A local average in the hard-core lattice gas on the square lattice

The infinite square lattice has a site at each integer (x,y). Bonds join sites that differ by (1,0) or (0,1). Each site holds n = 0 or 1 particles. The Boltzmann weight has a factor (1 − nᵢnⱼ) for each bond and (1/2)^nᵢ for each site. Bound ⟨nᵢ⟩ on site (0,0), averaged over the lattice's symmetries, in any periodic Gibbs state.

Bounds are rounded outwards (lower ones down, upper ones up), and the gaps between them come from the printed numbers.

Averaging over lattice symmetries keeps a state Gibbs. In a Gibbs state any finite set of free sites has Boltzmann probabilities given its boundary (the Dobrushin–Lanford–Ruelle equations), but the boundary's distribution is unknown. So any quantity's average lies between its least and greatest conditional mean, and terms that average to zero by symmetry may be added to it first. The tables give these conditional means, with one boundary state for each distinct row of means, and in each ⟨X⟩ is the wanted average. Boundary states that break an exclusion, or leave the free sites no allowed state, cannot occur and are left out.

Let site 0 = (0,0) be free, with the boundary 1 = (1,0), 2 = (−1,0), 3 = (0,1), 4 = (0,−1). Take X = n₀ and Y = (n₁ + n₂ + n₃ + n₄)/4. By symmetry ⟨X⟩ = ⟨Y⟩.
boundary | odds 0:1 | X | Y | X − (4/7)(X − Y) | X − (1/4)(X − Y)
0000 | 2:1 | 1/3 | 0 | 1/7 | 1/4
0001 | 1:0 | 0 | 1/4 | 1/7 | 0.063
0011 | 1:0 | 0 | 1/2 | 0.286 | 0.125
0111 | 1:0 | 0 | 3/4 | 0.429 | 0.188
1111 | 1:0 | 0 | 1 | 0.571 | 1/4
X − (4/7)(X − Y) is least at 0000 and 0001, so ⟨X⟩ ≥ 1/7. X − (1/4)(X − Y) is greatest at 0000 and 1111, so ⟨X⟩ ≤ 1/4.

Let sites 0 = (0,0) and 1 = (0,1) be free, with the boundary 2 = (1,0), 3 = (−1,0), 4 = (0,−1), 5 = (1,1), 6 = (−1,1), 7 = (0,2). Take X = (n₀ + n₁)/2, Y = (n₂ + n₃ + n₄ + n₅ + n₆ + n₇)/6, V = (n₀n₅ + n₀n₆ + n₁n₂ + n₁n₃)/4 and W = (n₂n₄ + n₃n₄ + n₅n₇ + n₆n₇)/4. By symmetry ⟨X⟩ = ⟨Y⟩ and ⟨V⟩ = ⟨W⟩.
boundary | odds 00:01:10 | X | Y | V | W | X − (3/7)(X − Y) − (2/7)(V − W) | X − (3/17)(X − Y) + (1/16)(V − W)
000000 | 2:1:1 | 1/4 | 0 | 0 | 0 | 1/7 | 0.206
000001 | 2:0:1 | 1/6 | 1/6 | 0 | 0 | 0.167 | 0.167
000010 | 2:0:1 | 1/6 | 1/6 | 1/12 | 0 | 1/7 | 0.172
000011 | 2:0:1 | 1/6 | 1/3 | 1/12 | 1/4 | 0.286 | 0.186
000110 | 2:0:1 | 1/6 | 1/3 | 1/6 | 0 | 0.190 | 337/1632
000111 | 2:0:1 | 1/6 | 1/2 | 1/6 | 1/2 | 0.405 | 0.205
001001 | 1:0:0 | 0 | 1/3 | 0 | 0 | 1/7 | 0.059
001011 | 1:0:0 | 0 | 1/2 | 0 | 1/4 | 0.286 | 0.073
001110 | 1:0:0 | 0 | 1/2 | 0 | 0 | 0.214 | 0.088
001111 | 1:0:0 | 0 | 2/3 | 0 | 1/2 | 0.429 | 0.086
X − (3/7)(X − Y) − (2/7)(V − W) is least at 000000, 000010 and 001001, so ⟨X⟩ ≥ 1/7. X − (3/17)(X − Y) + (1/16)(V − W) is greatest at 000110, so ⟨X⟩ ≤ 337/1632.

Let sites 0 = (0,0), 1 = (1,0) and 2 = (0,1) be free, with the boundary 3 = (−1,0), 4 = (0,−1), 5 = (2,0), 6 = (1,1), 7 = (1,−1), 8 = (−1,1), 9 = (0,2). Take X = n₀, Y = (n₃ + n₄)/2 and V = (n₁ + n₂)/2. By symmetry ⟨X⟩ = ⟨Y⟩ and ⟨V⟩ = ⟨Y⟩.
boundary | odds 000:001:010:011:100 | X | Y | V | X − (13/25)(X − Y) + (2/9)(V − Y) | X − (19/46)(X − Y) + (15/46)(V − Y)
0000000 | 4:2:2:1:2 | 2/11 | 0 | 3/11 | 0.148 | 9/46
0000001 | 2:0:1:0:1 | 1/4 | 0 | 1/8 | 133/900 | 0.188
0000101 | 2:0:0:0:1 | 1/3 | 0 | 0 | 0.160 | 9/46
0100000 | 4:2:2:1:0 | 0 | 1/2 | 1/3 | 0.223 | 0.152
0100001 | 2:0:1:0:0 | 0 | 1/2 | 1/6 | 0.186 | 0.098
0101000 | 1:0:0:0:0 | 0 | 1/2 | 0 | 0.149 | 0.043
1100000 | 4:2:2:1:0 | 0 | 1 | 1/3 | 0.372 | 9/46
1100001 | 2:0:1:0:0 | 0 | 1 | 1/6 | 0.335 | 0.141
1101000 | 1:0:0:0:0 | 0 | 1 | 0 | 0.298 | 0.087
X − (13/25)(X − Y) + (2/9)(V − Y) is least at 0000001, so ⟨X⟩ ≥ 133/900. X − (19/46)(X − Y) + (15/46)(V − Y) is greatest at 0000000, 0000101 and 1100000, so ⟨X⟩ ≤ 9/46.

Using every such identity gives a linear program for the boundary states' probabilities. Each row below adds one set of free sites, which replaces any that it contains. Gaps are relative to |⟨nᵢ⟩|, which is 0.172 at the last row's midpoint.
region added | unknowns | ⟨nᵢ⟩ ≥ | ⟨nᵢ⟩ ≤ | gap | time
each single site | 6 | 0.142 | 0.250 | 63% | <0.01 s
(0,0), (0,1) | 14 | 0.142 | 0.185 | 25% | 0.01 s
(0,0), (1,0), (0,1) | 42 | 0.162 | 0.185 | 13% | 0.03 s
(0,0), (0,1), (0,2) | 79 | 0.166 | 0.185 | 11% | 0.06 s
(0,0), (1,0), (0,1), (1,1) | 52 | 0.166 | 0.185 | 11% | 0.2 s
(1,−1), (0,0), (1,0), (2,0), (1,1) | 66 | 0.168 | 0.185 | 9.9% | 0.04 s
(1,−1), (0,0), (1,0), (2,0), (0,1), (1,1) | 156 | 0.1682 | 0.1748 | 3.8% | 0.1 s
(1,−1), (2,−1), (0,0), (1,0), (2,0), (0,1), (1,1) | 99 | 0.1696 | 0.1748 | 3.0% | 0.1 s
(1,−1), (0,0), (1,0), (2,0), (0,1), (1,1), (2,1), (1,2) | 263 | 0.1696 | 0.1738 | 2.4% | 0.6 s
(2,−2), (1,−1), (2,−1), (3,−1), (0,0), (1,0), (2,0), (0,1), (1,1) | 764 | 0.1710 | 0.1727 | 0.99% | 8 s

In row 8, the range is [0.0898, 0.3334] from one region and its own symmetries alone, [0.1667, 0.1822] with identities between single sites and [0.1692, 0.1752] with those between pairs. Using translations as the only lattice symmetry gives [0.1690, 0.1789]. The largest shifts, in total variation, that each neighbour alone can cause in a site's distribution sum to as much as 4×1/3 ≈ 1.33, so Dobrushin's criterion does not apply. With the weight (1/2)^(nᵢ) changed to w^(nᵢ), row 8 gives [0.1074, 0.1080] at w = 1/5, [0.1412, 0.1432] at w = 1/3, [0.1899, 0.1994] at w = 2/3 and [0.2024, 0.2162] at w = 4/5.